Frustrating spins 3/2 on a butterfly

All 4 sites have spin s = 3/2. H = Σ J Sᵢ·Sⱼ over 5 bonds:
J = 2 on 1–2
J = 1 on 1–3, 1–4
J = x on 2–3, 2–4
As x rises from 0, bound the first point x* at which the ground state's total spin changes.

Bounds are rounded outwards (lower ones down, upper ones up), and the intercepts and slopes of the states' lines are rounded up. Percentages come from the printed bounds.

Write H = A + xB. For x ≤ 0, Lieb–Mattis applies to the sublattices {1} and {2,3,4}, of spins 3/2 and 3×3/2 = 9/2, so S = 3. Let E be the lowest energy with S = 3, and F that of the other 6 sectors. Certified diagonalization (<0.1 s) gives, at x = 0:
S | multiplets | energy ≥ | slope ⟨B⟩ ≤
0 | 4 | −7.501 | 0.001
1 | 9 | −8.554 | 1.388
2 | 11 | −9.838 | 2.861
3 | 10 | −11.201 | 4.353
4 | 6 | −6.025 | 4.232
5 | 3 | 0.657 | 4.251
6 | 1 | 8.999 | 4.501

Split B into solvable pieces, with S(…) summing spins:
  S₂·S(3,4) ≥ −(3/2)×(3 + 1) = −6
So B ≥ −6. By Weyl, F ≥ −9.838 − 6x while E's state at x = 0 gives E ≤ −11.2 + 4.353x, so x* ≥ 1.362/10.353 ≥ 0.131.

E and F are concave, so they lie above their chords and below their states' lines ⟨A⟩ + x⟨B⟩. The spin holds while one of E's lines is under F's chords, and has changed once one of F's lines is under E's chords. A coarse scan first finds the spin changed at x = 1, so start there.
x = 1: E ≥ −7.501 with line −7.499 + 0.001x, and F ≥ −9.501 (S = 1) with line −5.499 − 3.999x.
  −11.2 + 4.353x minus F's chord is −1.362 at 0 and 2.654 at 1, so x* ≥ 1×1.362/4.016 ≥ 0.33.
  −5.499 − 3.999x minus E's chord is 5.702 at 0 and −1.997 at 1, so x* ≤ 1×5.702/7.699 ≤ 0.75.
x = 0.5: E ≥ −9.071 with line −11.123 + 4.107x, and F ≥ −8.925 (S = 2) with line −8.62 − 0.608x.
  [0, 0.5] is safe: at worst, at 0.5, −9.069 < −8.925.
  −11.123 + 4.107x minus F's chord is −0.1445 at 0.5 and 2.485 at 1, so x* ≥ 0.5 + 0.5×0.1445/2.6295 ≥ 0.527.
  −8.62 − 0.608x minus E's chord is 0.147 at 0.5 and −1.727 at 1, so x* ≤ 0.5 + 0.5×0.147/1.874 ≤ 0.540.
x = 0.545: E ≥ −8.887 with line −11.0968 + 4.0549x, and F ≥ −8.9537 (S = 2) with line −8.5894 − 0.6682x.
  −11.0968 + 4.0549x minus F's chord is −0.14435 at 0.5 and 0.0668205 at 0.545, so x* ≥ 0.5 + 0.045×0.14435/0.2111705 ≥ 0.5307.
  −8.5894 − 0.6682x minus E's chord is 0.1475 at 0.5 and −0.066569 at 0.545, so x* ≤ 0.5 + 0.045×0.1475/0.214069 ≤ 0.5311.

So 0.5307 ≤ x* ≤ 0.5311. The width is 0.075% of the lower end, and Weyl's bound reached 25% of that end. To first order in x, S = 0 would cross at (−7.501 + 11.201)/(4.353 − 0.001) ≈ 0.850. Classical spins start to cant near 0.500. Further diagonalization finds a ground state with S = 2 at x = 0.533; S = 1 or 2 (tied to rounding) at x = 1; S = 1 at x = 1.5 and 2; S = 0 or 1 (tied to rounding) at x = 3; S = 0 at x = 5 and 10.